Temple's bound by hand for the lowest S level of charges −2, −1, +4 with masses 4, 1, 20

Particles 1, 2 and 3 have charges −2, −1, +4 and masses 4, 1, 20, and move in continuous space. With ħ = 1,
H = p₁²/8 + p₂²/2 + p₃²/40 − 8/r₁ − 4/r₂ + 2/r₁₂,
where r₁ and r₂ are measured from particle 3 and p₃ = −p₁ − p₂.
The S sector has L = 0 and even parity. Its continuum starts at E∞ = −320/3, the 1s energy of the pair (1, 3), whose reduced mass is 10/3. Enclose its lowest level E₁ with a single exponential, relative to the binding energy B = E∞ − E₁.

Bounds are rounded outwards (lower ones down, upper ones up). Gaps and the final percentages come from the printed numbers.

Removing the recoil. Particle 3's kinetic energy and a share of particle 1's attraction form a hydrogenic problem, so p₃²/40 − 1.33/r₁ ≥ −20 × 1.33²/2. That leaves an atom with a fixed centre:
H ≥ H′ = p₁²/8 + p₂²/2 − 6.67/r₁ − 4/r₂ + 2/r₁₂ − 17.689

The next level. Removing the positive term 2/r₁₂ lowers the first levels to −114.6668 (1s1s), −108.6668 (1s2s), −107.5556… (1s3s) and −107.1668 (1s4s). On 1s1s, 1s2s and 1s3s, r₁₂ has the matrix D ≈ [0.3805, −0.1385, −0.06031; −0.1385, 1.501, −0.4624; −0.06031, −0.4624, 3.376], and by Cauchy–Schwarz 1/r₁₂ is at least the operator that is D⁻¹ on them and 0 elsewhere (Bazley's projection). Adding 2D⁻¹ to their energies gives [−109.1789, 0.5602, 0.1748; 0.5602, −107.2185, 0.2084; 0.1748, 0.2084, −106.9315], with eigenvalues −109.333, −107.254 and −106.742. 1s4s and the higher states stay put, so, rounding down, E₂ ≥ −107.26. With no level in between, (H − E₁)(H + 107.26) ≥ 0, which is Temple's E₁ ≥ ⟨H⟩ − σ²/(−107.26 − ⟨H⟩) for a state with ⟨H⟩ < −107.26 and variance σ².

An uncorrelated function. Take φ = exp(−26.7r₁ − 0.6r₂), with θᵢ the angle at particle i:
Hφ/φ = −107.1225 + 0.01/r₁ − 3.37/r₂ + 2/r₁₂ − 0.801 cos θ₃.
Here ⟨1/r₁⟩ = 26.7, ⟨1/r₂⟩ = 0.6, ⟨1/r₁₂⟩ ≈ 0.599427 and ⟨cos θ₃⟩ = 0, so ⟨H⟩ ≈ −107.122500 + 0.267000 − 2.022000 + 1.198854 = −107.678646, which rounds up to −107.6786. Also ⟨1/r₁₂²⟩ ≈ 0.715563, ⟨1/r₁²⟩ = 1425.78, ⟨1/(r₁r₁₂)⟩ ≈ 16.0123, ⟨1/r₂²⟩ = 0.72, ⟨1/(r₂r₁₂)⟩ = 28836/41405, ⟨cos² θ₃⟩ = 1/3 and ⟨cos θ₃/r₁₂⟩ ≈ 0.0126135. The covariances of 1/r₁, 1/r₂, 1/r₁₂ and cos θ₃ are
[712.9, 0, 0.007599, 0; 0, 0.3600, 0.3368, 0; 0.007599, 0.3368, 0.3563, 0.01261; 0, 0, 0.01261, 0.3333].
Weighted by the coefficients in Hφ/φ, the diagonal gives 0.07129 + 4.08848 + 1.42520 + 0.21385 and the cross terms −4.58016, so σ² ≈ 1.2187. Subtracting 1.2187/0.4186 gives −110.59 ≤ E₁ ≤ −107.6786.

A correlated function. Take φ = exp(−26.7r₁ − 0.6r₂ − 0.1r₁₂):
Hφ/φ ≈ −107.1288 + 0.01/r₁ − 3.37/r₂ + 2.125/r₁₂ − 0.6675 cos θ₁ − 0.06 cos θ₂ − 0.801 cos θ₃.
Here ⟨1/r₁⟩ ≈ 26.702, ⟨1/r₂⟩ ≈ 0.69987, ⟨1/r₁₂⟩ ≈ 0.69923, ⟨cos θ₁⟩ ≈ 0.022443, ⟨cos θ₂⟩ ≈ 0.99871 and ⟨cos θ₃⟩ ≈ 0.0037405, so ⟨H⟩ ≈ −107.1288 + 0.2670 − 2.3586 + 1.4859 − 0.0150 − 0.0599 − 0.0030 = −107.8124, which rounds up to −107.81. The covariances of 1/r₁, 1/r₂, 1/r₁₂, cos θ₁, cos θ₂ and cos θ₃ are
[712.97, 0.0016981, 0.010189, −0.19956, 0.016981, −0.033260; 0.0016981, 0.48906, 0.45340, 0.016981, −0.0038162, −1.4293e-5; 0.010189, 0.45340, 0.48438, −8.4970e-5, −0.0037812, 0.016981; −0.19956, 0.016981, −8.4970e-5, 0.33325, −1.4162e-4, −0.33260; 0.016981, −0.0038162, −0.0037812, −1.4162e-4, 1.1750e-4, −1.4293e-4; −0.033260, −1.4293e-5, 0.016981, −0.33260, −1.4293e-4, 0.33335].
Weighted by the coefficients in Hφ/φ, the diagonal gives 0.0713 + 5.5542 + 2.1873 + 0.1485 + 0.0000004 + 0.2139 and the cross terms −6.8278, so σ² ≈ 1.347. Subtracting 1.347/0.55 gives −110.26 ≤ E₁ ≤ −107.81.

For scale, a separate calculation with 111 Hylleraas terms gives −108.62158 ≤ E₁ ≤ −108.62066, whose upper end gives B ≈ 1.95. These are several choices of exp(−αr₁ − βr₂ + γr₁₂), some tuned on a coarse grid:
choice | α, β, γ | E₁ ≤ | σ² | E₁ ≥ | gap/B
hydrogenic | 80/3, 3.8095…, 0 | −106.88 | 50.3 | none, as ⟨H⟩ > −107.26 | –
tuned for ⟨H⟩ at γ = 0 | 26.7, 2, 0 | −108.6039 | 6.08 | −113.13 | 2.3
tuned for Temple at γ = 0 | 26.7, 0.6, 0 | −107.6786 | 1.2187 | −110.59 | 1.5
tuned for ⟨H⟩ | 26.7, 1.8, −0.15 | −108.61 | 5.61 | −112.77 | 2.1
tuned for Temple | 26.7, 0.6, −0.1 | −107.81 | 1.347 | −110.26 | 1.3
exact cusps | 80/3, 3.8095…, 1.6 | −108.0517 | 80.7 | −210 | 52

One more term, ψ = (1 + t f) exp(−26.7r₁ − 0.6r₂ − 0.1r₁₂), with t chosen for the lower bound:
f | t | E₁ ≤ | σ² | E₁ ≥ | gap/B
(r₁ − r₂)² | −0.005 | −107.8388 | 1.349 | −110.17 | 1.2
r₁r₂ | 0.012 | −107.81 | 1.29 | −110.16 | 1.2
r₁ | 0.034 | −107.81 | 1.27 | −110.12 | 1.2
The table leaves out f = r₁₂, r₁₂², r₁r₂ cos θ₃, r₂, r₂² and (r₁₂ − r₂), each of which removes under 3% of the lower bound's error. For f = r₁, in Lehmann's form, E₁ ≥ −107.26 + ‖(H + 107.26)ψ‖²/⟨ψ|H + 107.26|ψ⟩ ≈ −107.26 − (1.652 − 4.175t + 63.93t²)/(0.5523 + 0.07281t − 0.1471t²), which at t = 0.034 is at least −110.12.

Measured from −108.62066, that function's upper bound is 42% of B higher and its lower bound 77% lower, against 310% without repulsion. Bazley's small matrix itself gives E₁ ≥ −109.34, which is 37% lower, and so beats every Temple bound from these one- and two-term functions.